Three bosons on a ring with a well

Three bosons (ħ = m = 1) move in the continuum on a ring of circumference 10, with −5 ≤ x ≤ 5, in the potential v(x) = −0.5χ[−0.5, 0.5], where χ is 1 on its interval and 0 elsewhere. They have the Rydberg-dressed repulsion w(r) = 1/[1 + (r/2)⁶] along the chord r = (10/π)|sin(πΔx/10)|. E is the lowest level without flux. What does a flux Φ of half a quantum do?

Bounds, including those on w and one-particle levels, are rounded outwards (lower ones down, upper ones up). Tabulated gaps come from the printed numbers.

The lowest one-particle levels are:
Φ | orbital | free wavenumber | energy to first order in v | certified at least
0 | 1 | 0 | 0 − 0.050 | −0.100
0 | 2, 3 | ±(1/5)π | 0.197 − 0.050 ± 0.047 | 0.117, 0.193
0 | 4, 5 | ±(2/5)π | 0.790 − 0.050 ± 0.038 | 0.712, 0.776
½ | 1, 2 | ±(1/10)π | 0.049 − 0.050 ± 0.049 | −0.090, 0.048
Dropping w gives E ≥ −3 × 0.100 = −0.300, and w ≥ w(10/π) ≥ 0.057 for each of three pairs raises that to −0.129.

A preliminary trial state gives E ≤ 0.84. Bazley's inequality w ≥ P[P(w + c)⁻¹P]⁻¹P − c holds for any projection P and shift c > 0. If P keeps the orbital products with energy under the cutoff 0.84 + 3c, all others stay at or above 0.84, and a finite matrix gives the bound. Projected singly, the pairs in the orbitals (1,1,1), even or odd under exchange, would trade means for harmonic means:
pair | number | ⟨w⟩ | 1/⟨1/(w + 0.2)⟩ − 0.2
(1,1) even | 3 | 0.670 | 0.437
First order is about −0.300 + 3 × 0.670 ≈ 1.710. The cutoff 1.44 keeps 24 states and gives 0.814. The best trial state's main configurations in the first eight orbitals have these uncertified weights.
orbitals | energy | in that matrix's lowest state | in the best trial state
(1,1,2) | −2 × 0.100 + 0.117 = −0.083 | 0.4869 | 0.4964
(1,1,1) | −3 × 0.100 = −0.300 | 0.3092 | 0.3225
(1,3,3) | −0.100 + 2 × 0.193 = 0.286 | 0.1036 | 0.0977
(2,2,2) | 3 × 0.117 = 0.351 | 0.0305 | 0.0278
(2,3,5) | 0.117 + 0.193 + 0.776 = 1.086 | 0.0213 | 0.0163
(2,2,4) | 2 × 0.117 + 0.712 = 0.946 | 0.0129 | 0.0091
(1,2,4) | −0.100 + 0.117 + 0.712 = 0.729 | 0.0092 | 0.0084
all others | – | 0.0264 | 0.0218

Rayleigh–Ritz gives upper bounds, and gaps are relative to w's effect, 1.13.
c | cutoff | states | lower | upper | gap | time
0.2 | 1.44 | 24 | 0.814 | 0.842 | 2.5% | 30 ms
0.7 | 2.94 | 61 | 0.8283 | 0.8377 | 0.83% | 30 ms
2 | 6.84 | 191 | 0.83434 | 0.83449 | 0.013% | 40 ms
5 | 15.84 | 596 | 0.834437 | 0.834453 | 0.0014% | 0.16 s
At the fixed cutoff 6.84, c = 0.1 gives 0.83389, c = 1 gives 0.83426, c = 2 gives 0.83434 and c = 2.2 gives only the omitted states' 6.84 − 3 × 2.2 = 0.24. Altogether 0.834437 ≤ E ≤ 0.834453. Even without w, the enclosures of the orbital energies would leave a gap of 1.7×10⁻⁵.

The same method encloses the other state.
state | bound without w | main orbitals and weight | lower | upper | minus E
lowest level at Φ = ½ | −0.270 | (1,2,2), 62% | 0.959462 | 0.959478 | [0.125009, 0.125041]
The flux raises the ground state by between 0.125009 and 0.125041.

Other repulsions give:
w | ground state at Φ = 0 | at Φ = ½ | shift
0.1/[1 + (r/2)⁶] | [−0.11845, −0.11843] | [−0.04774, −0.04771] | [0.07069, 0.07074]
0.25/[1 + (r/2)⁶] | [0.08689, 0.08691] | [0.19803, 0.19805] | [0.11112, 0.11116]
0.5/[1 + (r/2)⁶] | [0.36280, 0.36282] | [0.48195, 0.48197] | [0.11913, 0.11917]
1.5/[1 + (r/2)⁶] | [1.24735, 1.24738] | [1.35456, 1.35459] | [0.10718, 0.10724]